Cutting a C₂₃H₁₇ radical with four hexagons into fragments: lower bounds in the Hubbard model

The molecule is C₂₃H₁₇, with the SMILES [CH2]c1cccc2c1ccc1ccc(C=Cc3ccccc3)cc12. Its 23 carbons, numbered in that order, have one π orbital each, and the 26 bonds are 1–2–…–21, 22–23, 2–7, 6–23, 10–23, 13–22 and 16–21. The Hamiltonian is H = −t Σ hᵢⱼ + U Σ nᵢ↑nᵢ↓, where hᵢⱼ = Σσ (c†ᵢσ cⱼσ + h.c.) hops along a bond. Here t = 1 and U = 12, so energies are in units of t.

We bound E₀, the lowest energy of this finite lattice model with 23 π electrons, using interacting pieces of at most six atoms.

Bounds are rounded outwards (lower ones down, upper ones up). Gaps and percentages come from the printed numbers.

From above, the best determinant found gives −4.292 and a matrix-product state of bond dimension 300 gives E₀ ≤ −5.634, with a hopping energy of −11.0. For a lower bound, put xᵢ = nᵢ − 1 and qᵢ = xᵢ²/2. Since Σxᵢ = 0, the on-site terms equal 12Σqᵢ. If H is cut into pieces, E₀ is at least the sum of their lowest eigenvalues, each taken over all electron numbers N and spins S (Anderson's bound).

Start with the bonds. Each term is shared equally among those of the 26 pieces that contain it. Like pieces share a row.

piece | how many | N, S | energy ≥
−h₁₂ + 12q₁ + 4q₂ | 1 | 2, 0 | −0.4722
−h₂₃ + 4q₂ + 6q₃ | 12 | 2, 0 | −0.7016
−h₂₇ + 4(q₂ + q₇) | 4 | 2, 0 | −0.8285
−h₃₄ + 6(q₃ + q₄) | 9 | 2, 0 | −0.6056

So E₀ ≥ −0.4722 − 12×0.7016 − 4×0.8285 − 9×0.6056 = −17.6558. The pieces' ground states disagree: ⟨q₂⟩ is 0.026 in {1, 2} but 0.073 in {2, 7} (the symmetry-averaged trial state has 0.024). Moving a little of a term to the piece where it contributes the higher energy raises the sum.

The next table tunes the shares, then adds a free-electron piece that spans the whole graph (its minimum is −Σ|one-electron levels|), and then lets overlapping pieces trade terms Sᵢ·Sⱼ, xᵢxⱼ and longer hops that cancel in the sum. A piece that lies inside a larger one is dropped. A linking piece is a bond that those rings miss, with its neighbours if that makes at most six.

pieces | how many | atoms in each | equal | tuned | free piece | trades | gap/hopping energy | seconds
bonds | 26 | 2 | −17.66 | −17.41 | −17.26 | −17.26 | 106% | 4.7
stars (an atom and its neighbours) | 22 | 3–4 | −9.54 | −7.00 | −7.00 | −6.92 | 12% | 14
connected triples | 36 | 3 | −10.62 | −8.35 | −8.35 | −8.30 | 24% | 22
hexagons with linking pieces | 8 | 4–6 | −7.95 | −6.92 | −6.92 | −6.84 | 11% | 49
connected sets of four | 56 | 4 | −10.04 | −6.67 | −6.67 | −6.43 | 7.2% | 170
bonds with all their neighbours | 25 | 4–6 | −8.92 | −6.35 | −6.35 | −6.19 | 5.1% | 84

For the bonds with all their neighbours, the three steps remove 78%, 0% and 5% of the equal shares' gap. The connected sets of four end above the hexagons with linking pieces, although the latter have up to six atoms.

Here is a whole certificate on the hexagons with linking pieces, with the shares from the column “tuned” rounded. A piece's slack is its mean in the trial state less its bound.

piece | copies | N, S | energy ≥ | slack
−h₁₂ − 0.5h₂₃ − 0.9h₂₇ + 12q₁ + 12.1q₂ − 0.1q₃ + 2.8q₇ | 1 | 3, 1/2 or 5, 1/2 | −0.662 | 0.156
−0.5h₂₃ − 0.1h₂₇ − (h₃₄ + h₄₅ + h₅₆) − 0.3h₆₇ − 0.1q₂ + 12.1q₃ + 12(q₄ + q₅) + 3.6q₆ + 2.2q₇ | 1 | 6, 0 | −1.070 | 0.174
−0.7h₆₇ − (h₆,₂₃ + h₇₈ + h₈₉ + h₉,₁₀) − 0.6h₁₀,₂₃ + 8.4q₆ + 7q₇ + 12(q₈ + q₉) + 6.3q₁₀ + 7.2q₂₃ | 1 | 6, 0 | −1.574 | 0.541
−(h₁₀,₁₁ + h₁₁,₁₂ + h₂₂,₂₃) − 0.4(h₁₀,₂₃ + h₁₂,₁₃) − 0.5h₁₃,₂₂ + 5.7q₁₀ + 12(q₁₁ + q₂₂) + 10.4q₁₂ − 0.2q₁₃ + 4.8q₂₃ | 1 | 6, 0 | −1.256 | 0.270
−0.6h₁₂,₁₃ − h₁₃,₁₄ − 0.5(h₁₃,₂₂ + h₁₄,₁₅) + 1.6q₁₂ + 12.2q₁₃ + 11.2q₁₄ + 0.4q₁₅ | 1 | 5, 1/2 | −0.624 | 0.084
−0.1h₁₄,₁₅ + 0.9(q₁₄ + q₁₅) | 1 | 2, 0 | −0.043 | 0.021
−0.4h₁₄,₁₅ − h₁₅,₁₆ − 0.5(h₁₆,₁₇ + h₁₆,₂₁) − 0.1q₁₄ + 10.7q₁₅ + 12.3q₁₆ + 0.9(q₁₇ + q₂₁) | 1 | 4, 1 or 6, 1 | −0.541 | 0.083
−0.5(h₁₆,₁₇ + h₁₆,₂₁) − (h₁₇,₁₈ + h₁₈,₁₉ + h₁₉,₂₀ + h₂₀,₂₁) − 0.3q₁₆ + 11.1(q₁₇ + q₂₁) + 12(q₁₈ + q₁₉ + q₂₀) | 1 | 6, 0 | −1.216 | 0.024

So E₀ ≥ −0.662 − 1.070 − 1.574 − 1.256 − 0.624 − 0.043 − 0.541 − 1.216 = −6.986. The slacks add up to 1.353, which is this certificate's gap up to rounding, and 40% of that lies in the piece on {6, 7, 8, 9, 10, 23}. The best entry in the table of all the cuts gives −6.19 ≤ E₀ ≤ −5.634.